Closing an energy window from both sides: 8 electrons in 7 orbitals of the molecule CC(Cl)=CCl

The molecule C₃H₄Cl₂ (SMILES CC(Cl)=CCl, with its heavy atoms numbered from the left). Bond lengths in Å: C2–C4 1.33; C4–Cl5 1.72; C4–H9 1.08. We keep 8 electrons in 7 localized RHF/6-31G* orbitals, and freeze the other 48. Filled in the mean field: 1 = σ(C4–Cl5), 2 = σ(C4–H9), 3 = p(Cl5), 4 = π(C2–C4). Empty: 5 = π*(C2–C4), 6 = σ*(C4–Cl5), 7 = σ*(C4–H9).

H = Σ h_pq E_pq + ½ Σ (pq|rs)(E_pq E_rs − δ_qr E_ps), where E_pq = a_p†a_q + b_p†b_q, and a and b annihilate up and down electrons. Our bounds are for this finite model, defined by these rounded integrals, with h_pq = h_qp, (pq|rs) = (qp|rs) = (rs|pq) and all others zero. Repulsion integrals under 12 were replaced by their mean field. All energies are in millihartree.
h11 = −3778, h22 = −3426, h33 = −2795, h44 = −2817, h55 = −2483, h66 = −2939, h77 = −2466, h12 = −131, h16 = −219, h17 = −44, h26 = −103, h27 = −383, h34 = −133, h35 = 41, h45 = 458, h67 = −8
(11|11) = 659, (11|22) = 380, (11|33) = 439, (11|44) = 353, (11|55) = 358, (11|66) = 564, (11|77) = 377, (22|22) = 711, (22|33) = 240, (22|44) = 382, (22|55) = 391, (22|66) = 410, (22|77) = 651, (33|33) = 519, (33|44) = 235, (33|55) = 240, (33|66) = 401, (33|77) = 237, (44|44) = 470, (44|55) = 467, (44|66) = 369, (44|77) = 374, (55|55) = 490, (55|66) = 377, (55|77) = 381, (66|66) = 549, (66|77) = 408, (77|77) = 651
(12|12) = 13, (13|13) = 31, (14|14) = 13, (15|15) = 13, (16|16) = 134, (17|17) = 14, (24|24) = 20, (25|25) = 26, (26|26) = 23, (27|27) = 157, (35|35) = 13, (36|36) = 19, (45|45) = 135, (46|46) = 13, (47|47) = 12, (56|56) = 18, (57|57) = 17, (67|67) = 23
(11|12) = 23, (11|16) = 14, (11|26) = 32, (11|27) = 83, (11|34) = 26, (11|45) = −93, (22|16) = 104, (22|17) = 29, (22|27) = 14, (22|34) = 14, (22|35) = −20, (22|45) = −113, (33|16) = −84, (33|26) = 20, (33|27) = 30, (33|35) = 44, (33|45) = −40, (44|16) = 86, (44|27) = 78, (44|35) = −32, (44|67) = −21, (55|16) = 88, (55|27) = 84, (55|35) = −34, (55|67) = −16, (66|12) = 18, (66|16) = 51, (66|26) = 20, (66|27) = 99, (66|34) = 19, (66|45) = −99, (77|16) = 106, (77|17) = 24, (77|34) = 13, (77|35) = −19, (77|45) = −106
(12|26) = 15, (12|27) = 15, (12|67) = 12, (13|14) = 12, (13|36) = −20, (14|15) = −12, (14|46) = 12, (14|56) = −14, (15|46) = −12, (15|56) = 14, (16|27) = 42, (16|35) = −27, (16|45) = −38, (17|67) = 15, (24|25) = −22, (24|47) = 13, (24|57) = −16, (25|47) = −15, (25|57) = 19, (26|67) = 18, (27|45) = −37, (34|45) = −20, (46|56) = −14, (47|57) = −14

We want a narrow window on the energy E of the lowest singlet. Is the lower bound or the trial state more at fault? The variational 2-RDM (two-electron reduced density matrix) lower bound, or bootstrap, is a semidefinite program. Its unknowns are the one- and two-body moments (expectation values), and it minimizes ⟨H⟩ under conditions that the true state meets. The moments that it finds, the minimizer, need not be those of any state. They can be taken real, and averaged over spin rotations and the changes of orbitals' signs that leave H unchanged. We start with the sum rules ⟨N⟩ = 8, ⟨E_pq N⟩ = 8⟨E_pq⟩ and ⟨S²⟩ = 0, and with ⟨O†O⟩ ≥ 0 for every O that removes two electrons (the P condition), adds two (Q) or moves one (G). At each step we try further conditions, going on to larger ones, up to a limit, if none gains much. We shortlist them by their results, and from that list keep the cheapest that gains at least three quarters as much as the best. We then try some larger trial states, and take the smallest that would gain more than that condition did. As if full CI were out of reach, we allow at most 416 coefficients.

For orbital 1, say, α1 = a1†a1, β1 = b1†b1, α1′ = 1 − α1, n1 = E11, m1 = 2 − n1, S1 is its spin, and z1, s1 and d1 project on zero, single and double occupation. A configuration lists the number of electrons in each orbital. The upper bound comes from a cheap configuration-interaction (CI) trial state, here CI in the configurations 2222000, 2220200, 2022002, 0222020 and 1122011, at −15361.167. Its main configurations, with their weights rounded down, are 2222000 95.7%, 2220200 2.8%, 2022002 0.65%, 0222020 0.60%, 1122011 0.12%. We start from the minimizer's likeliest configuration, and add others, now and later, in order of their gains in perturbation theory. Numbers are computed in floating point unless they are called proved. Proved bounds are rounded outwards. Unproved energies and gains can be off by 1 in their last digit, as we round them so that they add up. Working uses the printed numbers, an expectation value given without working uses the unrounded moments, and a 0 may be a small number rounded.

Step 1. P, Q and G give −15374.373, which leaves a gap of 13.206. We show a few of the moments, rounded, in units of 10⁻⁴. We mostly pick ones that differ a lot from the trial state's, or that a test below depends on.
moment | meaning | trial state | minimizer
m4 | holes in π(C2–C4) | 579 | 697
n5 | electrons in π*(C2–C4) | 579 | 721
z2 | σ(C4–H9) empty | 65 | 92
S2·S4 | spin correlation of σ(C4–H9) and π(C2–C4) | 0 | −8
E42E75 | electrons from σ(C4–H9) to π(C2–C4) and from π*(C2–C4) to σ*(C4–H9) | 0 | 319
E52E74 | electrons from σ(C4–H9) to π*(C2–C4) and from π(C2–C4) to σ*(C4–H9) | 0 | 618
E61E54 | electrons from σ(C4–Cl5) to σ*(C4–Cl5) and from π(C2–C4) to π*(C2–C4) | 0 | 658
Against the trial state, the minimizer changes the terms of H that move no electrons by +15.47. Among the others, it saves most on moving two electrons from σ(C4–Cl5) and π(C2–C4) to π*(C2–C4) and σ*(C4–Cl5) (−6.16), then two electrons from σ(C4–H9) and π(C2–C4) to π*(C2–C4) and σ*(C4–H9) (−5.77), then two electrons from σ(C4–Cl5) and p(Cl5) to π*(C2–C4) and σ*(C4–Cl5) (−3.89).
With K = n5 + n6 + n7 electrons excited, ⟨K(K − 1)⟩/⟨K⟩ would be 1 for double excitations alone. It is 1.00 in the trial state and 1.40 in the minimizer, whose excitations come in larger bunches.

Erdahl's T1 condition is ⟨O†O + OO†⟩ ≥ 0 for any sum O of products of three annihilators. The three-body terms cancel. T2 is like T1, but for products of a creator followed by two annihilators. The negative eigenvalues of the whole T1 matrix, over spin orbitals, add up to −685 in those units, with most weight on products of the orbitals 257 (10%), 457 (9%), 456 (8%) and 247 (8%). Those of T2 add up to −4017, led by 4†45 (4%), 5†45 (3%), 4†27 (3%) and 2†27 (3%).

To find the numbered tests, we scan thousands of simple inequalities at the minimizer, and pick a few that it breaks, favouring short ones with a large estimated gain.

(1) This tests the amplitude for moving two electrons from σ(C4–H9) and π*(C2–C4) to π(C2–C4) and σ*(C4–H9) with the T2 operators u = b2†a2a7, v = b2†a4a5 and w = b4†a2a5, writing (u,v) for ⟨u†v + vu†⟩.
(u,u) = ⟨α2β2′α7 + α2′β2α7′⟩ = ⟨½ m2 − z2 + ⅔ S2·S7⟩ = ½(197) − 92 + ⅔(−11) ≈ −0.8, which is already impossible
(v,v) = ⟨β2′α4α5 + β2α4′α5′⟩ = ⟨½ m4 − ¼ m2m4 + ¼ m2n5 − ¼ m4n5 + ⅓ S2·S4 + ⅓ S2·S5 + ⅓ S4·S5⟩ = ½(697) − ¼(106) + ¼(105) − ¼(1383) + ⅓(−8) + ⅓(8) + ⅓(−2) ≈ 1.8
(w,w) = ⟨α2β4′α5 + α2′β4α5′⟩ = ⟨½ m2 − ¼ m2m4 − ¼ m2n5 + ¼ m4n5 + ⅓ S2·S4 + ⅓ S2·S5 + ⅓ S4·S5⟩ = ½(197) − ¼(106) − ¼(105) + ¼(1383) + ⅓(−8) + ⅓(8) + ⅓(−2) ≈ 391
(u,v) = ⟨a2†a7†a5a4⟩ = ⟨⅙ E24E75 − ⅙ E74E25⟩ = ⅙(9) − ⅙(0) = 1.5
(u,w) = ⟨−a7†b4†b2a5⟩ = ⟨−⅓ E42E75 − ⅙ E72E45⟩ = −⅓(319) − ⅙(−169) ≈ −78
(v,w) = ⟨−a4†b4†b2a2⟩ = ⟨−½ E42²⟩ = −½(58) = −29
For O = 6u + v + w, (O,O) = 36(−0.8) + 1.8 + 391 + 12(1.5) + 12(−78) + 2(−29) = −612, which is impossible. The trial state gives 363.

(2) The spin of σ(C4–H9) can't pair fully with π(C2–C4) and σ*(C4–H9) at once. They have spin j ≤ 1, and its product with a spin ½ is at least −(j + 1)/2. So S2·(S4 + S7) ≥ −s2.
⟨s2 + S2·S4 + S2·S7⟩ = 13 + (−8) + (−11) = −6, which is impossible. The trial state gives 3.2.

T2′ extends T2 by letting each of its two squares add its own single annihilators, on any of the same orbitals, to O. Braces limit O to some orbitals. Three sets in braces give the orbitals for each of O's three factors. We can ask that a few orbitals have a positive reduced density matrix, with only the electron numbers and spins that the other orbitals can complete. Its higher moments are new unknowns, shared with any other condition on those orbitals.
A condition's cost is its number of Lagrange multipliers: one for an equation or inequality, and r(r + 1)/2 for each spin block with r rows, which makes 3724 for P, Q and G. Its least eigenvalue is that of its matrix at the current minimizer, in the moments' units, with a row for each distinct product of operators. Its gain is the rise in the bound when we add it and solve again. A density matrix has a row for each allowed state. Higher moments are chosen to make the least eigenvalue as large as possible, even where kept conditions share them.
To search for good orbitals for a type of condition, we estimate the gains of many choices, solve with up to three of the most promising, and list the best. Other candidates may just take the orbitals of a numbered test. In all we solve with 14 conditions, and list 7.
condition | cost | least eigenvalue | gain
T2′ on {2,5} | 81 | −7.4 | 0.017
(2) for every choice of orbitals | 105 | – | 0.093
density matrix of {2,4,7} | 105 | −0.76 | 0.208
T1 on {2,4}{5,7}{2,4,7} | 115 | −21 | 0.877
T2 on {2,4}†{2,4}{5,7} | 172 | −24 | 0.872
T1 on {2,4,5,7} | 220 | −24 | 1.147
T2 on {2,7}†{2,4,5}{4,5,7} | 484 | −35 | 1.125
We keep T1 on {2,4}{5,7}{2,4,7}, and the gap falls to 12.329.

We can also lower the upper bound. The trial state has 6 coefficients, one for each spin-adapted configuration, and we try some with more.
trial state | coefficients | fall in energy
the same CI with 1221110, 2121101, 1212110, 2020202, 0220220, 2211200, 2022200 and 2202020 added | 17 | 7.540
CI with no singly occupied orbital (DOCI) | 35 | −0.339
CISD (up to two electrons moved from 2222000) | 91 | 7.150
CI with at most two singly occupied orbitals | 245 | 0.287
We move to the same CI with 1221110, 2121101, 1212110, 2020202, 0220220, 2211200, 2022200 and 2202020 added, at −15368.707, and the gap falls to 4.789.

Step 2.
moment | meaning | trial state | minimizer
m2n7 | holes in σ(C4–H9) times electrons in σ*(C4–H9) | 300 | 336
m4n5 | holes in π(C2–C4) times electrons in π*(C2–C4) | 1263 | 1348
m4n6 | holes in π(C2–C4) times electrons in σ*(C4–Cl5) | 26 | 92
n6n7 | electrons in σ*(C4–Cl5) times electrons in σ*(C4–H9) | 11 | 72
E61² | a pair from σ(C4–Cl5) to σ*(C4–Cl5) | −1544 | −1653
⟨K(K − 1)⟩/⟨K⟩ is 1.30, against 1.04 in the trial state.

The negative eigenvalues of T1 add up to −562, led by 456 (11%), 146 (9%), 257 (7%) and 156 (6%). Those of T2 add up to −3065, led by 6†27 (3%), 4†45 (3%), 6†16 (3%) and 5†16 (2%).

(3) This tests the amplitude for moving a pair from σ(C4–H9) to π(C2–C4) with the T2 operators u = b4†a2a7 and v = b2†a4a7.
(u,u) = ⟨α2β4′α7 + α2′β4α7′⟩ = ⟨½ m2 − ¼ m2m4 − ¼ m2n7 + ¼ m4n7 + ⅓ S2·S4 + ⅓ S2·S7 + ⅓ S4·S7⟩ = ½(191) − ¼(58) − ¼(336) + ¼(46) + ⅓(−18) + ⅓(−11) + ⅓(2) = −0.5, which is already impossible
(v,v) = ⟨β2′α4α7 + β2α4′α7′⟩ = ⟨½ m4 − ¼ m2m4 + ¼ m2n7 − ¼ m4n7 + ⅓ S2·S4 + ⅓ S2·S7 + ⅓ S4·S7⟩ = ½(685) − ¼(58) + ¼(336) − ¼(46) + ⅓(−18) + ⅓(−11) + ⅓(2) = 391.5
(u,v) = ⟨−a4†b4†b2a2⟩ = ⟨−½ E42²⟩ = −½(81) = −40.5
For O = 13u + v, (O,O) = 169(−0.5) + 391.5 + 26(−40.5) = −746, which is impossible. The trial state gives 84.

(4) X = n5 − m4, the electrons in π(C2–C4) and π*(C2–C4) less 2, takes integer values, so X² ≥ X.
⟨X⟩ = ⟨n5 − m4⟩ = 721 − 685 = 36
⟨X²⟩ = ⟨m4 + n5 + 2 z4 + 2 d5 − 2 m4n5⟩ = 685 + 721 + 2(320) + 2(331) − 2(1348) = 12
⟨½X(X − 1)⟩ = ½(12) − ½(36) = −12, which is impossible. The trial state gives 1.6.

Doublet or quartet limits O to that spin.
We solve with 14 conditions, and list 8.
condition | cost | least eigenvalue | gain
(4) alone | 1 | – | 0.112
(3) alone | 1 | – | 0.197
(4) for every choice of orbitals | 21 | – | 0.112
density matrix of {1,2,6} | 105 | −0.91 | 0.326
quartet T2 on {1,5,6}†{1,5,6}{4,5,6} | 171 | −13 | 0.703
T1 on {2,4,5,7} | 220 | −5.4 | 0.270
T1 on {2,5,6,7} | 220 | −9.6 | 0.480
T2 on {1,6}†{1,4,6}{1,5,6} | 484 | −24 | 0.721
We keep quartet T2 on {1,5,6}†{1,5,6}{4,5,6}, and the gap falls to 4.086.

trial state | coefficients | fall in energy
the same CI with 2022020, 0022022, 1120211, 2202200, 2220020, 1021112, 1122002 and 0121121 added | 28 | 0.900
CI with a fixed number of electrons in each group of orbitals (2 in {1,6}, 2 in {2,7}, 2 in {3}, 2 in {4,5}) | 37 | −1.756
multireference CISD (up to two electrons moved from 2222000 or 2220200) | 148 | 0.987
CISDT (up to three electrons moved from 2222000) | 255 | −0.288
We move to the same CI with 2022020, 0022022, 1120211, 2202200, 2220020, 1021112, 1122002 and 0121121 added, at −15369.607, and the gap falls to 3.186.

Step 3. The unit is now 10⁻⁵.
moment | meaning | trial state | minimizer
m3n7 | holes in p(Cl5) times electrons in σ*(C4–H9) | 0 | 362
n5n6 | electrons in π*(C2–C4) times electrons in σ*(C4–Cl5) | 376 | 1011
n6n7 | electrons in σ*(C4–Cl5) times electrons in σ*(C4–H9) | 156 | 693
S3·S7 | spin correlation of p(Cl5) and σ*(C4–H9) | 0 | 84
E61E53 | electrons from σ(C4–Cl5) to σ*(C4–Cl5) and from p(Cl5) to π*(C2–C4) | 6025 | 8080
Against the trial state, the minimizer changes the terms of H that move no electrons by +5.11. Among the others, it saves most on moving two electrons from σ(C4–Cl5) and p(Cl5) to π*(C2–C4) and σ*(C4–Cl5) (−1.11), then two electrons from σ(C4–Cl5) and π(C2–C4) to π*(C2–C4) and σ*(C4–Cl5) (−1.04), then two electrons from σ(C4–H9) and π(C2–C4) to π*(C2–C4) and σ*(C4–H9) (−0.93).
⟨K(K − 1)⟩/⟨K⟩ is 1.31, against 1.05 in the trial state.

The negative eigenvalues of T1 add up to −5996, led by 456 (8%), 257 (7%), 247 (6%) and 237 (5%). Those of T2 add up to −29993, led by 4†27 (3%), 4†45 (3%), 6†27 (3%) and 5†27 (3%).

(5) The spin of σ*(C4–H9) can couple to p(Cl5) only while that holds one electron, and S3·S7 is −¾ in a singlet and ¼ in a triplet. So S3·S7 ≤ ¼ s3.
⟨¼ s3 − S3·S7⟩ = ¼(275) − 84 = −15.25, which is impossible. The trial state gives 35.

(6) An odd number of electrons in σ(C4–H9), p(Cl5) and σ*(C4–H9) leaves a net spin. With Y = m2 + m3 − n7 − 1 and T = S2 − S3 + S7, Y + 2Tz is odd, so its square is at least 1, and averaging over rotations gives 3Y² + 4T² ≥ 3.
⟨Y²⟩ = ⟨1 − m2 − m3 + 3 n7 + 2 z2 + 2 z3 + 2 d7 + 2 m2m3 − 2 m2n7 − 2 m3n7⟩ = 100000 − 1905 − 421 + 3(1807) + 2(826) + 2(73) + 2(752) + 2(273) − 2(3349) − 2(362) = 99521
⟨T²⟩ = ⟨¾ s2 + ¾ s3 + ¾ s7 − 2 S2·S3 + 2 S2·S7 − 2 S3·S7⟩ = ¾(253) + ¾(275) + ¾(303) − 2(57) + 2(−100) − 2(84) ≈ 141
⟨3Y² + 4T² − 3⟩ = 3(99521) + 4(141) − 300000 = −873, which is impossible. The trial state gives 838.

We solve with 14 conditions, and list 8.
condition | cost | least eigenvalue | gain
density matrix of {3,7} | 15 | −7.6 | 0.005
(5) for every choice of orbitals | 42 | – | 0.005
density matrix of {2,3,7} | 105 | −6.3 | 0.100
T2 on {2,4,5}†{2}{2,5,6,7} | 276 | −44 | 0.152
quartet T2 on {1,2,4,6,7}†{2,7}{1,5,7} | 325 | −100 | 0.334
T1 on {1,2}{1,3,6,7}{1,3,6,7} | 451 | −138 | 0.527
T2 on {1,6}†{1,4,6}{1,5,6} | 484 | −116 | 0.157
T2′ on {1,2,6} | 606 | −54 | 0.130
We keep T1 on {1,2}{1,3,6,7}{1,3,6,7}, and the gap falls to 2.659.

trial state | coefficients | fall in energy
the same CI with 1122020 and 0222002 added | 30 | 0.121
the same CI with 1122020, 0222002, 0222200 and 2212100 added | 32 | 0.217
the same CI with 1122020, 0222002, 0222200, 2212100, 2220002, 0212120, 1222010 and 1012112 added | 37 | 0.325
multireference CISD (up to two electrons moved from 2222000 or 2220200) | 148 | 0.087
The condition gained more, so the trial state stays.

Step 4. The unit is now 10⁻⁴.
moment | meaning | trial state | minimizer
m4n6 | holes in π(C2–C4) times electrons in σ*(C4–Cl5) | 30 | 86
n5n6 | electrons in π*(C2–C4) times electrons in σ*(C4–Cl5) | 38 | 96
n5n7 | electrons in π*(C2–C4) times electrons in σ*(C4–H9) | 28 | 81
E42E75 | electrons from σ(C4–H9) to π(C2–C4) and from π*(C2–C4) to σ*(C4–H9) | 219 | 280
E52E74 | electrons from σ(C4–H9) to π*(C2–C4) and from π(C2–C4) to σ*(C4–H9) | 280 | 473
⟨K(K − 1)⟩/⟨K⟩ is 1.31, against 1.05 in the trial state.

The negative eigenvalues of T1 add up to −524, led by 456 (9%), 247 (8%), 257 (7%) and 145 (6%). Those of T2 add up to −2469, led by 5†27 (4%), 4†45 (3%), 5†45 (3%) and 4†27 (3%).

(7) This tests the amplitude for moving two electrons from σ(C4–H9) and π*(C2–C4) to π(C2–C4) and σ*(C4–H9) with the T2 operators u = E52a7, v = E57a2 and w = E42a2.
(u,u) = ⟨n7 + ½ m2n5 − ½ m2n7 − ½ n5n7 − 2 S2·S5⟩ = 183 + ½(77) − ½(332) − ½(81) − 2(6) = 3
(v,v) = ⟨n7 + ½ m2n5 − ½ m2n7 − ½ n5n7 − 2 S5·S7⟩ = 183 + ½(77) − ½(332) − ½(81) − 2(−15) = 45
(w,w) = ⟨½ m4 + z2 − ½ m2m4⟩ = ½(679) + 79 − ½(69) = 384
(u,v) = ⟨−½ n7 − ¼ m2n5 + ¼ m2n7 + ¼ n5n7 + S2·S5 − S2·S7 + S5·S7⟩ = −½(183) − ¼(77) + ¼(332) + ¼(81) + 6 − (−10) + (−15) = −6.5
(u,w) = ⟨−½ E42E75 − ½ E72E45⟩ = −½(280) − ½(−178) = −51
(v,w) = ⟨½ E42E75⟩ = ½(280) = 140
For O = 2u − 2v + w, (O,O) = 4(3) + 4(45) + 384 − 8(−6.5) + 4(−51) − 4(140) = −136, which is impossible. The trial state gives 102.

We solve with 14 conditions, and list 7.
condition | cost | least eigenvalue | gain
T2 on {4,5}†{2}{2,7} | 24 | −5.5 | 0.033
T2′ on {1,2} | 81 | 9.6 | 0.000
density matrix of {1,2,7} | 105 | −0.37 | 0.085
quartet T2 on {1,2,5,7}†{2,5,7}{4,5,7} | 300 | −5.4 | 0.157
quartet T2 on {1,2,4,6,7}†{2,7}{1,5,7} | 325 | −6.7 | 0.134
density matrix of {2,4,5,7} | 902 | −0.27 | 0.581
T1 on {1,2,4,7}{2,5,6,7}{2,5,6,7} | 1411 | −13 | 0.589
We keep the density matrix of {2,4,5,7}, and the gap falls to 2.078.

trial state | coefficients | fall in energy
the same CI with 1122020, 0222002, 0222200 and 2212100 added | 32 | 0.217
the same CI with 1122020, 0222002, 0222200, 2212100, 2220002, 0212120, 1222010 and 1012112 added | 37 | 0.325
multireference CISD (up to two electrons moved from 2222000 or 2220200) | 148 | 0.087
multireference CISD (up to two electrons moved from 2222000, 2220200 or 2022002) | 202 | 0.394
The condition gained more, so the trial state stays.

Step 5.
moment | meaning | trial state | minimizer
z1 | σ(C4–Cl5) empty | 62 | 67
m4n6 | holes in π(C2–C4) times electrons in σ*(C4–Cl5) | 30 | 93
n5n6 | electrons in π*(C2–C4) times electrons in σ*(C4–Cl5) | 38 | 112
E41E65 | electrons from σ(C4–Cl5) to π(C2–C4) and from π*(C2–C4) to σ*(C4–Cl5) | 208 | 257
E51E64 | electrons from σ(C4–Cl5) to π*(C2–C4) and from π(C2–C4) to σ*(C4–Cl5) | 182 | 334
Against the trial state, the minimizer changes the terms of H that move no electrons by +4.12. Among the others, it saves most on moving two electrons from σ(C4–Cl5) and π(C2–C4) to π*(C2–C4) and σ*(C4–Cl5) (−0.71), then two electrons from σ(C4–Cl5) and p(Cl5) to π*(C2–C4) and σ*(C4–Cl5) (−0.62), then an electron from σ(C4–Cl5) to σ(C4–H9) (−0.54).
⟨K(K − 1)⟩/⟨K⟩ is 1.27, against 1.05 in the trial state.

The negative eigenvalues of T1 add up to −455, led by 145 (8%), 146 (7%), 456 (6%) and 257 (6%). Those of T2 add up to −2110, led by 6†45 (3%), 4†45 (3%), 5†45 (3%) and 5†16 (3%).

(8) This tests the amplitude for moving two electrons from σ(C4–Cl5) and π*(C2–C4) to π(C2–C4) and σ*(C4–Cl5) with the T2 operators u = b1†a1a6, v = b4†a1a5 and w = b4†a4a6.
(u,u) = ⟨α1β1′α6 + α1′β1α6′⟩ = ⟨½ m1 − z1 + ⅔ S1·S6⟩ = ½(178) − 67 + ⅔(−24) = 6
(v,v) = ⟨α1β4′α5 + α1′β4α5′⟩ = ⟨½ m1 − ¼ m1m4 − ¼ m1n5 + ¼ m4n5 + ⅓ S1·S4 + ⅓ S1·S5 + ⅓ S4·S5⟩ = ½(178) − ¼(76) − ¼(90) + ¼(1309) + ⅓(−8) + ⅓(7) + ⅓(−6) ≈ 372
(w,w) = ⟨α4β4′α6 + α4′β4α6′⟩ = ⟨½ m4 − z4 + ⅔ S4·S6⟩ = ½(676) − 316 + ⅔(6) = 26
(u,v) = ⟨−a6†b4†b1a5⟩ = ⟨−⅓ E41E65 − ⅙ E61E45⟩ = −⅓(257) − ⅙(−177) ≈ −56
(u,w) = ⟨−a1†b4†b1a4⟩ = ⟨⅔ S1·S4⟩ = ⅔(−8) ≈ −5.3
(v,w) = ⟨a4†a6†a5a1⟩ = ⟨⅙ E41E65 − ⅙ E61E45⟩ = ⅙(257) − ⅙(−177) ≈ 72
For O = 5u + v − w, (O,O) = 25(6) + 372 + 26 + 10(−56) − 10(−5.3) − 2(72) = −103, which is impossible. The trial state gives 76. Mixing in 103/179 ≈ 58% of the trial state would repair it, so alone it can close at most that much of the gap.

We solve with 25 conditions, and list 9. From a long list like this one we also drop some at random, but never the best of all.
condition | cost | least eigenvalue | gain
(8) alone | 1 | – | 0.043
(8) with any coefficients | 6 | −3.9 | 0.048
density matrix of {1,4,5,6} | 902 | −0.37 | 0.362
T1 on {1,2,4,7}{2,5,6,7}{2,5,6,7} | 1411 | −13 | 0.232
T1 on {1,6}{1,2,4,6}{2,3,4,5,6,7} | 1675 | −12 | 0.219
quartet T2 on {1,2,4,5,6,7}†{1,4,5,6}{3,4,5,6} | 1830 | −9.0 | 0.260
T1 on {1,2,4,5,6,7} | 2695 | −15 | 0.392
T2′ on {1,4,5,6} | 2928 | −20 | 0.245
quartet T2 on {1,2,4,5,6,7} | 4095 | −12 | 0.463
We keep the density matrix of {1,4,5,6}, and the gap falls to 1.716.

trial state | coefficients | fall in energy
the same CI with 1122020 and 0222002 added | 30 | 0.121
the same CI with 1122020, 0222002, 0222200 and 2212100 added | 32 | 0.217
multireference CISD (up to two electrons moved from 2222000 or 2220200) | 148 | 0.087
multireference CISD (up to two electrons moved from 2222000, 2220200 or 2022002) | 202 | 0.394
We move to multireference CISD (up to two electrons moved from 2222000, 2220200 or 2022002), at −15370.001, and the gap falls to 1.322.

Step 6.
moment | meaning | trial state | minimizer
m1m2 | holes in σ(C4–Cl5) times holes in σ(C4–H9) | 16 | 50
m2n6 | holes in σ(C4–H9) times electrons in σ*(C4–Cl5) | 21 | 63
n6n7 | electrons in σ*(C4–Cl5) times electrons in σ*(C4–H9) | 15 | 54
E61E54 | electrons from σ(C4–Cl5) to σ*(C4–Cl5) and from π(C2–C4) to π*(C2–C4) | 616 | 659
E72E54 | electrons from σ(C4–H9) to σ*(C4–H9) and from π(C2–C4) to π*(C2–C4) | 520 | 570

The negative eigenvalues of T1 add up to −279, led by 257 (9%), 247 (8%), 127 (6%) and 456 (6%). Those of T2 add up to −1200, led by 5†27 (3%), 5†16 (3%), 4†45 (3%) and 7†57 (2%).

We solve with 12 conditions, and list 5.
condition | cost | least eigenvalue | gain
density matrix of {1,2,6,7} | 902 | −0.20 | 0.459
quartet T2 on {2,4,5,6,7}†{1,2,4,7}{2,4,6,7} | 1275 | −5.7 | 0.104
T2 on {1,2,6,7}†{4,5}{1,6,7} | 1476 | −6.8 | 0.065
T1 on {1,2,3,5,6,7} | 2695 | −5.6 | 0.250
quartet T2 on {1,2,4,5,6,7} | 4095 | −8.3 | 0.247
We keep the density matrix of {1,2,6,7}, and the gap falls to 0.863.

trial state | coefficients | fall in energy
the same CI with 0121121, 0212120 and 1202210 added | 206 | 0.103
the same CI with 0121121, 0212120, 1202210, 0020222, 0202220, 0112121, 2102021 and 0122021 added | 212 | 0.128
The condition gained more, so the trial state stays.

We stop here, at our limit of six steps.

These six additions cost 3443. Leaving out each addition in turn would lose 0.000, 0.000, 0.000, 0.591, 0.491 and 0.459. So T1 on {1,2}{1,3,6,7}{1,3,6,7}, for one, could now be dropped. For comparison, with the last trial state, P, Q and G would leave 1.089 with all of T1 at a cost of 6958, or 0.213 with all of T2′ at a cost of 74781.

For the conditions that we kept, the Lagrange multipliers write H as a constant plus terms with nonnegative expectation values (a sum-of-squares certificate, too long to print). Rounding them and the trial state, checking in exact arithmetic and rounding the result outwards proves −15370.864 ≤ E ≤ −15370.001.
Evaluating the certificate in the trial state shows where the remaining gap is, rounded so as to add up: 0.036 in P, 0.126 in Q, 0.474 in G, 0.005 in T1 on {1,2}{1,3,6,7}{1,3,6,7}, 0.079 in the density matrix of {2,4,5,7}, 0.074 in the density matrix of {1,4,5,6} and 0.069 in the density matrix of {1,2,6,7}. The other conditions have under 0.001 each. Full CI, which is affordable here, gives −15370.150, so 0.149 of the gap is the trial state's own error.